Charge transfer with five strictly correlated electrons on 6 sites of a triangular lattice

A finite lattice model has five electrons, at most two per site. Along two unit vectors at 60°, the sites are A (1,0), B (2,0), C (3,0), D (0,1), E (1,1), F (0,2):

   A B C
  D E
   F

The gate-screened pair energy 100(1/r − 1/√(r² + 16)) is rounded to w = 76, 35, 28, 17 at squared distances r² = 1, 3, 4, 7. A pair on one site has w = 110. For 0 ≤ x ≤ 0.8 the mean occupations are ρ = A 0.8 − x, B 0.7, C 0.3 + x, D 0.7, E 2 − x, F 0.5 + x. A plan is a mixture of configurations (lists of occupied sites) with these means, and V(x) is the least mean repulsion of any plan.

The pair energies are
    A   B   C   D   E   F
A 110  76  28  76  76  35
B     110  76  35  76  28
C         110  17  35  17
D             110  76  76
E                 110  76
F                     110

Lower bounds. For a potential u on the sites, let c be the least of repulsion minus summed u over the 126 configurations. Averaging over a plan gives V(x) ≥ c + Σ u_i ρ_i(x), a line of slope u_C + u_F − u_A − u_E. Each u below is optimal at the stated x, and a configuration that attains c is in brackets.
1. At x = 0, u = (141, 141, 0, 141, 230, 100) has c = 705 − 842 = −137 (ABEEF) and Σuρ = 820.2 − 271x, so V ≥ 683.2 − 271x.
2. At x = 0.8, u = (2, 36, 0, 48, 118, 75) has c = 505 − 270 = 235 (ACEFF) and Σuρ = 333.9 − 45x, so V ≥ 568.9 − 45x.
3. Lines 1 and 2 cross at x ≈ 0.51, where u = (63, 104, 0, 93, 186, 113) has c = 564 − 548 = 16 (ACEEF) and Σuρ = 616.8 − 136x, so V ≥ 632.8 − 136x.
4. Lines 1 and 3 cross at x ≈ 0.37, where u = (90, 104, 0, 120, 186, 86) has c = 564 − 548 = 16 (ACEEF) and Σuρ = 643.8 − 190x, so V ≥ 659.8 − 190x.
5. Lines 2 and 3 cross at x ≈ 0.70, where u = (18, 52, 0, 48, 134, 75) has c = 564 − 361 = 203 (ACEEF) and Σuρ = 389.9 − 77x, so V ≥ 592.9 − 77x.
6. Lines 1 and 4 cross at x ≈ 0.29, where u = (111, 118, 0, 134, 207, 93) has c = 605 − 659 = −54 (ACDEE) and Σuρ = 725.7 − 225x, so V ≥ 671.7 − 225x.
7. Lines 3 and 5 cross at x ≈ 0.68, where u = (56, 97, 0, 86, 179, 113) has c = 564 − 527 = 37 (ACEEF) and Σuρ = 587.4 − 122x, so V ≥ 624.4 − 122x.
8. Lines 4 and 6 cross at x = 0.34, where u = (97, 111, 0, 127, 200, 93) has c = 564 − 590 = −26 (ACEEF) and Σuρ = 690.7 − 204x, so V ≥ 664.7 − 204x.

Upper bounds. At both ends, and wherever the highest line changes, a plan attains it:
x = 0: 0.5 ABEEF + 0.3 ACDEE + 0.2 BDDEE costs 0.5·705 + 0.3·605 + 0.2·746 = 683.2.
Lines 1 and 6, x = 11.5/46 = 0.25: 0.3 ACEEF + 0.25 ACDEE + 0.25 BBDEF + 0.2 BDEEF costs 0.3·564 + 0.25·605 + 0.25·616 + 0.2·705 = 615.45.
Lines 6 and 8, x = 7/21 = 1/3: 7/15 ACEEF + 1/3 BBDEF + 1/6 CDDEE + 1/30 BDEEF costs (7/15)·564 + (1/3)·616 + (1/6)·628 + (1/30)·705 = 596.7.
Lines 8 and 4, x = 4.9/14 = 0.35: 0.45 ACEEF + 0.35 BBDEF + 0.15 CDDEE + 0.05 CDEEF costs 0.45·564 + 0.35·616 + 0.15·628 + 0.05·594 = 593.3.
Lines 4 and 3, x = 27/54 = 0.5: 0.3 ACEEF + 0.3 BCDEF + 0.2 BBDEF + 0.2 CDEEF costs 0.3·564 + 0.3·512 + 0.2·616 + 0.2·594 = 564.8.
Lines 3 and 7, x = 8.4/14 = 0.6: 0.5 BCDEF + 0.2 ACEEF + 0.2 CDEEF + 0.1 BBEFF costs 0.5·512 + 0.2·564 + 0.2·594 + 0.1·636 = 551.2.
Lines 7 and 5, x = 31.5/45 = 0.7: 0.5 BCDEF + 0.2 BCEFF + 0.2 CDEEF + 0.1 ACEEF costs 0.5·512 + 0.2·539 + 0.2·594 + 0.1·564 = 539.
Lines 5 and 2, x = 24/32 = 0.75: 0.5 BCDEF + 0.2 BCEFF + 0.2 CDEEF + 0.05 ACEFF + 0.05 CCEEF costs 0.5·512 + 0.2·539 + 0.2·594 + 0.05·505 + 0.05·546 = 535.15.
x = 0.8: 0.4 BCDEF + 0.3 BCEFF + 0.2 CDEEF + 0.1 CCDEF costs 0.4·512 + 0.3·539 + 0.2·594 + 0.1·476 = 532.9.
Mixing neighbouring plans attains it in between, so V is exact throughout. Its greatest sag below its end-to-end chord is 24.46, and relative to that the largest gap was 73% with 2 lines, 28% with 3, 7.3% with 4 or 5, 4.4% with 6 and 0.57% with 7.

At a kink two potentials are optimal, so their difference stops a combination of counts n from fluctuating:
x | slope | in every optimal plan
0.25 | −271 → −225 | 23n(C) + 16n(DF) − 7n(A) = 32, and also n(ABE) = 3
1/3 | −225 → −204 | n(CF) − n(A) = 1
0.35 | −204 → −190 | n(C) − n(E) = −1
0.5 | −190 → −136 | n(F) − n(AD) = 0
0.6 | −136 → −122 | n(CF) = 2
0.7 | −122 → −77 | 38n(C) − 7n(BE) = 24
0.75 | −77 → −45 | n(CDF) = 3
For any bias b between −190 and −136, V(x) − bx is least at x = 0.5.